46 electrons in a two-dimensional parabolic dot

N = 46 electrons have H = Σ½(pᵢ² + rᵢ²) + ΣV(rᵢⱼ) on ℝ², in oscillator units, with V = 2/r for each of 1035 pair distances r. The ratio of the oscillator length to the effective Bohr radius is thus 2. E is the ground-state energy.

Bounds are rounded outwards (lower ones down, upper ones up). Gaps come from the printed numbers.

Filling shells gives 2 × 1 + 4 × 2 + 6 × 3 + 8 × 4 + 10 × 5 + 12 × 6 + 4 × 7 = 210 for V = 0, of which 209 is internal. Keeping fractions x of the internal kinetic energy and y of the trap leaves 209√(xy).

Tangent: convexity in r² gives 1/r ≥ 3/(2 × 4.8) − r²/(2 × 4.8³). Over 1035 pairs that uses 46 × 2/4.8³ = 0.83189 of the trap, so E ≥ 1 + 209√0.16811 + 3105/4.8, at least 733.56.

Pairs: give them 0.2 of the kinetic energy and 0.87 of the trap, as 0.4p²/46 + 0.87r²/92 + 2/r each. Its levels are certified to be at least 0.6500 if even and 0.6504 if odd, and the Young diagram [2²³] allows the most even pairs, (1035 − 483)/2 = 276. So E ≥ 1 + 209√(0.8 × 0.13) + 276 × 0.6500 + 759 × 0.6504 ≥ 741.45. Giving them everything, as Hall and Post do, yields 729.23.

Onsager: centre a countercharge 46 on the centre of mass, ρ = 0, with surface density ∝ √(6.3² − ρ²). In the plane its potential is at least 34.5π(1 − ρ²/79.38)/6.3, and its self-energy is 634.8π/6.3. Spreading each electron on a sphere of radius 6.3/√138 costs at most √138/6.3. As field energy is positive, ΣV + 0.86692 × ½Σρᵢ² ≥ 2 × (474.829 − 85.774) up to rounding, so E ≥ 1 + 209√0.13308 + 778.110, at least 855.35.

From above, average the C(14, 4) determinants of least quanta at internal frequency Ω. By relative quanta q, with 1/r in units of √(πΩ/2):
q | pairs | ⟨1/r⟩ | product
0 | 53.650 | 1 | 53.650
1 | 219.184 | 1/2 | 109.592
2 | 80.201 | 1/2 | 40.101
3 | 230.465 | 3/8 | 86.424
4 | 68.781 | 3/8 | 25.793
5 | 171.389 | 5/16 | 53.559
6 | 44.777 | 5/16 | 13.993
7 | 96.999 | 35/128 | 26.523
8 | 21.433 | 35/128 | 5.861
9 | 36.941 | 63/256 | 9.091
10 | 5.811 | 63/256 | 1.430
11 | 5.176 | 231/1024 | 1.168
12 | 0.193 | 231/1024 | 0.044
The sum is 427.229, so the energy is 1 + 104.5(Ω + 1/Ω) + 1070.904√Ω, and Ω = 0.31 gives E ≤ 966.75.

Relative to the shift 966.75 − 210, the gaps are 31% for the tangent, 30% for pairs and 15% for Onsager, so 855.35 ≤ E ≤ 966.75.

For other N:
N | free | tangent point | tangent bound | radius | Onsager | Ω | upper
23 | 75 | 3.85 | 230.73 | 5.1 | 251.00 | 0.36 | 298.99
45 | 203 | 4.75 | 707.12 | 6.25 | 823.00 | 0.31 | 931.42
47 | 217 | 4.8 | 760.28 | 6.3 | 888.23 | 0.31 | 1002.56
92 | 590 | 5.95 | 2321.07 | 7.8 | 2850.37 | 0.28 | 3105.52